Building a superpotential for a power plus a logarithm, one function at a time

In the continuum in three dimensions, H = −∇² + V(r) (ħ = 1, mass ½), with V(r) = r² + ln r. Bound the lowest level E with ℓ = 3 and with ℓ = 6 by factorizing H. Errors are relative to the kinetic energy.

Bounds are rounded outwards (lower ones down, upper ones up). Errors come from the printed numbers, unless stated otherwise; those marked "under" are worst cases, rounded up.

For ℓ = 3 and any φ(r), let A = d/dr − 4/r + φ. On reduced radial functions H = A†A + L, where L = V + φ′ + 8φ/r − φ², so E ≥ inf L (Barta), as A†A ≥ 0. If the solution of Au = 0 has a finite norm and energy, it gives the upper bound ⟨L⟩. Maximizing inf L is a convex problem. Of 33 candidate terms, each step adds the one that does best and can be rounded and proved in interval arithmetic, with near ties going to the shorter formula. A few of the others, picked by rank, are compared with it, using unrounded and uncertified optima. The tables give each step's bounds, L at a few radii, and the time to round and prove the lower bound. Errors are measured from the middle of the node count's interval.

1. Alone, √r leaves an error of 10%. Using √(0.5 + r) instead would make it 1.2 times as large, and using a constant instead would make it 2.1 times as large. With φ = 1.5√r, L = 12.75/√r − 2.25r + r² + ln r ≥ 9.2, tightest at r ≈ 2.0. Here u = r⁴ exp(−r^(3/2)).
2. Adding r removes 99.7% of the error. That gain would be 94% as large with r/√(1 + r²), under 1% with a constant and under 1% with 1/r. With φ = 0.171√r + 0.93993r, L = 1.4535/√r + 8.45937 − 0.029241r − 0.32145606r^(3/2) + 0.1165315951r² + ln r ≥ 9.6785, tightest at r ≈ 1.1 and 2.2. Here u = r⁴ exp(−0.114r^(3/2) − 0.469965r²).
3. Adding r e^(−r) removes 98% of the error. That gain would be 81% as large with r e^(−0.04r²), 54% with 1/(5 + r) and 40% with 1/r. With φ = 0.1267√r + 0.964116r + 0.05425r e^(−r), L = 1.07695/√r + 8.677044 − 0.01605289r − 0.2443069944r^(3/2) + 0.070480338544r² + ln r + 0.48825e^(−r) − 0.05425r e^(−r) − 0.01374695r^(3/2) e^(−r) − 0.104606586r²e^(−r) − 0.0029430625r²e^(−2r) ≥ 9.679806, tightest at r ≈ 1.1 and 1.8.

A validated node count gives 9.67982709 < E < 9.67982711, with a kinetic energy near 4.76.
step | lower | error | upper | error | L(0.9) | L(1.5) | L(2) | L(2.5) | L(3) | time
1 | 9.2 | 10% | 9.754 | 1.6% | 12.12 | 9.69 | 9.21 | 9.61 | 10.71 | 8 ms
2 | 9.6785 | 0.028% | 9.6798291 | 0.000042% | 9.6797 | 9.6794 | 9.6787 | 9.6795 | 9.6879 | 30 ms
3 | 9.679806 | 0.00044% | 9.679827103 | under 3×10⁻⁷% | 9.679979 | 9.679820 | 9.679809 | 9.679814 | 9.679853 | 70 ms

Refitting without one term multiplies the final unrounded error by ∞ (√r), 2600 (r) and 65 (r e^(−r)). At step 3 the dual optimum (uncertified), the lowest-energy distribution that these terms can't rule out, puts probabilities 0.100, 0.635 and 0.265 at r ≈ 1.11, 1.84 and 2.73. Its ⟨r⟩ ≈ 2.00 and ⟨V⟩ ≈ 4.91 compare with the true 2.01 and 4.92.

For ℓ = 6, L = V + φ′ + 14φ/r − φ².

1. Alone, √r leaves an error of 6.3%. Using √(0.5 + r) instead would make it 1.2 times as large, and using a constant instead would make it 2.1 times as large. With φ = 1.7√r, L = 24.65/√r − 2.89r + r² + ln r ≥ 15.48, tightest at r ≈ 2.7. Here u = r⁷ exp(−17r^(3/2)/15).
2. Adding r removes 99.8% of the error. That gain would be 96% as large with r/(4 + r²). With φ = 0.115√r + 0.9645r, L = 1.6675/√r + 14.4675 − 0.013225r − 0.221835r^(3/2) + 0.06973975r² + ln r ≥ 15.96396, tightest at r ≈ 1.4 and 2.8. Here u = r⁷ exp(−23r^(3/2)/300 − 0.48225r²).
3. Adding r/(100 + r²) removes 92% of the error. That gain would be 95% as large with r e^(−0.04r²). With φ = 0.1202√r + 0.978r − 1.7797r/(100 + r²), L = 1.7429/√r + 14.67 − 0.01444804r − 0.2351112r^(3/2) + 0.043516r² + ln r − 26.6955/(100 + r²) + 0.42783988r^(3/2)/(100 + r²) + 3.4810932r²/(100 + r²) + 0.39206791r²/(100 + r²)² ≥ 15.96471, tightest at r ≈ 2.1 and 3.1.

A validated node count gives 15.96477826 < E < 15.96477828, with a kinetic energy near 7.75.
step | lower | error | upper | error | L(1) | L(2.1) | L(2.6) | L(3.2) | L(4) | time
1 | 15.48 | 6.3% | 16.039 | 0.96% | 22.76 | 16.09 | 15.49 | 15.93 | 18.15 | 8 ms
2 | 15.96396 | 0.011% | 15.96477874 | 6.1×10⁻⁶% | 15.96968 | 15.96482 | 15.96419 | 15.96477 | 15.9758 | 20 ms
3 | 15.96471 | 0.00088% | 15.964778278 | under 3×10⁻⁷% | 15.9813 | 15.964711 | 15.964745 | 15.964718 | 15.965308 | 60 ms

At step 3 the dual optimum (uncertified), the lowest-energy distribution that these terms can't rule out, puts probabilities 0.438 and 0.562 at r ≈ 2.10 and 3.07. Its ⟨r⟩ ≈ 2.65 and ⟨V⟩ ≈ 8.18 compare with the true 2.65 and 8.21.

These factorizations alone put the excitation energy between 6.284882 and 6.284973.